Band bottom of a hexagonal array of quantum dots with space group P6/mmm

A particle in the infinite continuum has H = −∇²/(4π²) + V. The cell is spanned by two unit vectors 120° apart and a perpendicular one of length 0.8. With centres in fractional coordinates, V = −2 in balls of radius 0.16 centred at (1/3, 2/3, 1/2) and (2/3, 1/3, 1/2); and V = 0 elsewhere. Bound its least energy E₀.

Bounds are rounded outwards (lower ones down, upper ones up), and each term in a sum's upper bound is rounded up. Percentage widths come from the printed numbers.

The balls fill f = 2×(4π/3)×0.16³/(0.8×√3/2) ≈ 0.04953 of the cell. So ⟨V⟩ ≈ −0.09906, its variance is σ² ≈ 0.1883, and −2 ≤ E₀ ≤ −0.0990. Wave vectors are listed in the reciprocal basis, so exp(2πi G·r) is periodic for integers G = (h, j, l), and |G|² = (4/3)[h² + hj + j² + 1.171875l²]. The ground state is periodic, and every wave but the constant has kinetic energy t = |G|² ≥ 4/3. Temple's bound fails, since 4/3 − 2 doesn't exceed ⟨V⟩. Capping all those t at 4/3 lowers H to 4/3 + V minus 4/3 times the projector on the constant. So E is a lower bound if 4/3 + V − E is positive, with harmonic mean at least 4/3. At E = −0.8265 that mean is 1/(0.04953/(4/3 − 1.1735) + 0.95047/(4/3 + 0.8265)) ≈ 1.33342.

The Fourier coefficients are V(G) = V f F S, where F = 3(sin x − x cos x)/x³ at x = 2π|G| × radius, and S is the mean of exp(−2πi G·r) over the centres. Let w sum |V(G)|² over a set of equivalent G, so that by Parseval the w total σ². Off the constant, H ≥ t − 2, so by the Schur complement any E below −2/3 with Σ w/(t − 2 − E) ≤ ⟨V⟩ − E is a lower bound. Try E = −0.6895, with F and w calculated from unrounded values:

G | count | t | x | F | S | w | w/(t − 1.3105) ≤
(1, 0, 0) | 6 | 4/3 | 1.16 | 0.872 | −0.5 | 0.011181 | 0.48968
(0, 0, 1) | 2 | 1.5625 | 1.26 | 0.851 | −1 | 0.014204 | 0.05637
(1, 0, 1) | 12 | 139/48 | 1.71 | 0.736 | 0.5 | 0.01596 | 0.01007
(1, 1, 0) | 6 | 4 | 2.01 | 0.650 | 1 | 0.02487 | 0.00925
(2, 0, 0) | 6 | 16/3 | 2.32 | 0.555 | −0.5 | 0.00453 | 0.00113
(1, 1, 1) | 12 | 5.5625 | 2.37 | 0.540 | −1 | 0.03429 | 0.00807
(0, 0, 2) | 2 | 6.25 | 2.51 | 0.495 | 1 | 0.00481 | 0.00098
(2, 0, 1) | 12 | 331/48 | 2.64 | 0.456 | 0.5 | 0.00612 | 0.00110

The remaining 0.07234, or 38% of σ², has t ≥ 91/12 and adds at most 0.01154. The total, 0.58819, is under ⟨V⟩ − E ≥ 0.59044, so E₀ ≥ −0.6895, which beats −0.8265.

In real space, cut out a ball of radius 0.288 around each dot, with a free (Neumann) wall, which can only lower the energy. These don't overlap, and H ≥ 0 between them. At E = −0.4268 the radial solution sin(qr)/r has q ≈ 7.881, no node, and u′/u ≈ −3.727 at r = 0.16. The outer solution, with decay rate 4.105 and no slope at the wall, has the lower value −3.728 there. Joined, they make a positive u with Hu ≥ Eu, so E₀ ≥ −0.4268, which is better than −0.6895.

Now keep all waves below t = Λ, and write [g] for a function's matrix in them. Schur's bound subtracts ([V²] − [V]²)/(Λ − 2 − E) from [V]. Capping the kinetic energy at Λ replaces [V] by [1/(Λ + V − E)]⁻¹ − Λ + E, since a positive g is at least [1/g]⁻¹. Either way, E is a lower bound if t plus that matrix has no eigenvalue below E.

waves | Λ | Ritz (upper) | Schur | capped | width/(⟨V⟩ − E₀) | time
1 | 4/3 | −0.09 | −0.91 | −0.83 | 1131% | 3 ms
21 | 4 | −0.126 | −0.248 | −0.224 | 150% | 3 ms
47 | 6.90 | −0.153 | −0.190 | −0.183 | 46% | 5 ms
149 | 14.1 | −0.1630 | −0.1708 | −0.1701 | 11% | 21 ms
393 | 26.9 | −0.1637 | −0.1670 | −0.1669 | 4.9% | 0.2 s
977 | 148/3 | −0.1645 | −0.1657 | −0.1657 | 1.8% | 2.4 s

So −0.1657 ≤ E₀ ≤ −0.1645. The table's percentages take ⟨V⟩ − E₀ as 0.06544. From 149 waves on, the width falls about as Λ^−1.4. The Ritz state has kinetic energy 0.10, and 13% of its weight in the balls, which fill 5.0%.

Second-order perturbation theory has Σw/t ≈ 0.00839 + 0.00909 + 0.00551 + 0.00622 + 0.00085 + 0.00616 + 0.00077 + 0.00089, plus at most 0.00954. Its energy, in [−0.1465, −0.1369], is provably too high.

At other strengths:

V scaled by | ⟨V⟩ | capped, one wave | E₀ from 393 waves
−1 | 0.0991 | 0.0401 | [0.06899, 0.06990]
0.25 | −0.0248 | −0.0379 | [−0.02771, −0.02759]
1 | −0.0991 | −0.8265 | [−0.1669, −0.1637]
4 | −0.3962 | −6.7450 | [−3.18, −3.04]